Temple and Schur bounds for Mn₃Cu as a butterfly

Site 1 is Cu²⁺ (s = 1/2); sites 2, 3, 4 are Mn²⁺ (s = 5/2). H = Σ J Sᵢ·Sⱼ over 5 bonds (model values, cm⁻¹):
J = 35 on 1–4
J = 30 on 1–3
J = 20 on 1–2
J = 7 on 2–4
J = 6 on 2–3
Bound E(S), the lowest energy of total spin S, and find the ground state's spin.

Bounds are rounded outwards (lower ones down, upper ones up), and the squared elements w and the terms of Schur's sum are rounded up. Errors and differences come from the printed numbers.

With S(…) summing spins, H is H₀ = 6 S₂·S(3,4) + 30 S₁·S(2,3,4) plus V = −10 S₁·S₂ + 5 S₁·S₄ + S₂·S₄. If S(3,4) and S(2,3,4) have spins a and b, H₀ has Kambe's levels ε = −3 a(a+1) − 12 b(b+1) + 15 S(S+1) − 37.5. Piece by piece,
  S₄·S(1,2) ≥ −(5/2)×(3 + 1) = −10
  −10 S₁·S₂ ≥ −10×(1/2)×(5/2) = −12.5
  4 S₁·S₄ ≥ −4×(1/2)×(5/2 + 1) = −7
Pairs in several pieces get their full J: 4 + 1 = 5 on 1–4. So V ≥ −10 − 12.5 − 7 = −29.5.

By Weyl, a sector's nth level is at least its nth ε − 29.5; ρ is this bound for n = 2. Its first Kambe state has ⟨H⟩ = η ≥ E, where each bond of V adds J × projection factors × the dot product of the groups it joins. V's squared elements w to other states follow from 6j symbols, and only nonzero ones are listed. Temple gives E ≥ η − Σw/(ρ − η) if η < ρ. The Schur complement gives E ≥ L if L < ρ and Σ w/(ε − 29.5 − L) ≤ η − L.

S = 2, 10 multiplets: (a, b) = (5, 5/2) at ε = −142.5, (4, 5/2) at −112.5, (3, 5/2) at −88.5, (2, 5/2) at −70.5, …
  η = −142.5 − 10×(−5/7)×(−7/4) + 5×(6/7)×(−7/4) + 1×(1/2)×(−15) = −170, and ρ = −142.
  To (4, 3/2) at −52.5: w = 5²×11/18 < 15.28
  Temple: E ≥ −170 − 15.28/28 ≥ −170.546.
  Schur: L = −170.174 works, as 15.28/88.174 ≤ 0.1733 ≤ 0.174.

S = 3, 11 multiplets: (a, b) = (5, 7/2) at ε = −136.5, (4, 7/2) at −106.5, (3, 7/2) at −82.5, (2, 7/2) at −64.5, …
  η = −136.5 − 10×(−11/63)×(−9/4) + 5×(37/63)×(−9/4) + 1×(1/2)×(−23/2) = −2139/14, between −152.7858 and −152.7857, and ρ = −136.
  To (4, 7/2) at −106.5: w = (5 − 7×1)²×4/49 < 0.3266
  To (5, 5/2) at −52.5: w = (−2×10 − 5)²×45/98 < 287
  To (4, 5/2) at −22.5: w = 5²×55/98 < 14.04
  Temple: E ≥ −152.7858 − 301.3666/16.7857 ≥ −170.740, worse than Weyl's −166.
  Schur: L = −156.774 works, as 0.3266/20.774 + 287/74.774 + 14.04/104.774 ≤ 0.0158 + 3.8383 + 0.1341 = 3.9882 ≤ 3.9882.

S = 4, 9 multiplets: (a, b) = (5, 9/2) at ε = −124.5, (4, 9/2) at −94.5, (3, 9/2) at −70.5, (2, 9/2) at −52.5, …
  η = −124.5 − 10×(7/99)×(−11/4) + 5×(46/99)×(−11/4) + 1×(1/2)×(−7) = −1192/9, between −132.44445 and −132.44444, and ρ = −124.
  To (4, 9/2) at −94.5: w = (5 − 9×1)²×91/1296 < 1.1235
  To (5, 7/2) at −16.5: w = (−2×10 − 5)²×91/162 < 351.09
  To (4, 7/2) at 13.5: w = 5²×91/162 < 14.044
  Temple: E ≥ −132.44445 − 366.2575/8.44444 ≥ −175.818, worse than Weyl's −154.
  Schur: L = −136.529 works, as 1.1235/12.529 + 351.09/90.529 + 14.044/120.529 ≤ 0.08968 + 3.87821 + 0.11652 = 4.08441 ≤ 4.08455.

Diagonalization certifies −170.132253 ≤ E(2) ≤ −170.132252. Errors from that upper end, relative to η − E ≈ −170 + 170.132252 = 0.132252, with Schur and Ritz keeping the lowest Kambe states exactly:
  Weyl: ≥ −172 (1412%)
  Temple: ≥ −170.546 (313%)
  1 state: ≥ −170.174 (32%), ≤ −170 (100%)
  2 states: ≥ −170.189 (43%), ≤ −170.000 (100%)
  3 states: ≥ −170.189 (43%), ≤ −170.000 (100%)
  5 states: ≥ −170.189 (43%), ≤ −170.000 (100%)
  9 states: ≥ −170.132253 (<0.01%), ≤ −170.132252 (<0.01%)
Schur's bound holds at every size, but need not rise with it.
Second-order perturbation theory, −170 − 15.28/90 ≈ −170.170, is too low by 29% of η − E.

For other spins Weyl gives E(1) ≥ −142 from (4, 3/2), E(5) ≥ −136 from (5, 11/2), E(0) ≥ −112 from (3, 1/2), and no less for the rest. So S = 2 is lowest, by between −156.774 + 170.132252 = 13.358252 and −152.7857 + 170.132253 = 17.346553 cm⁻¹.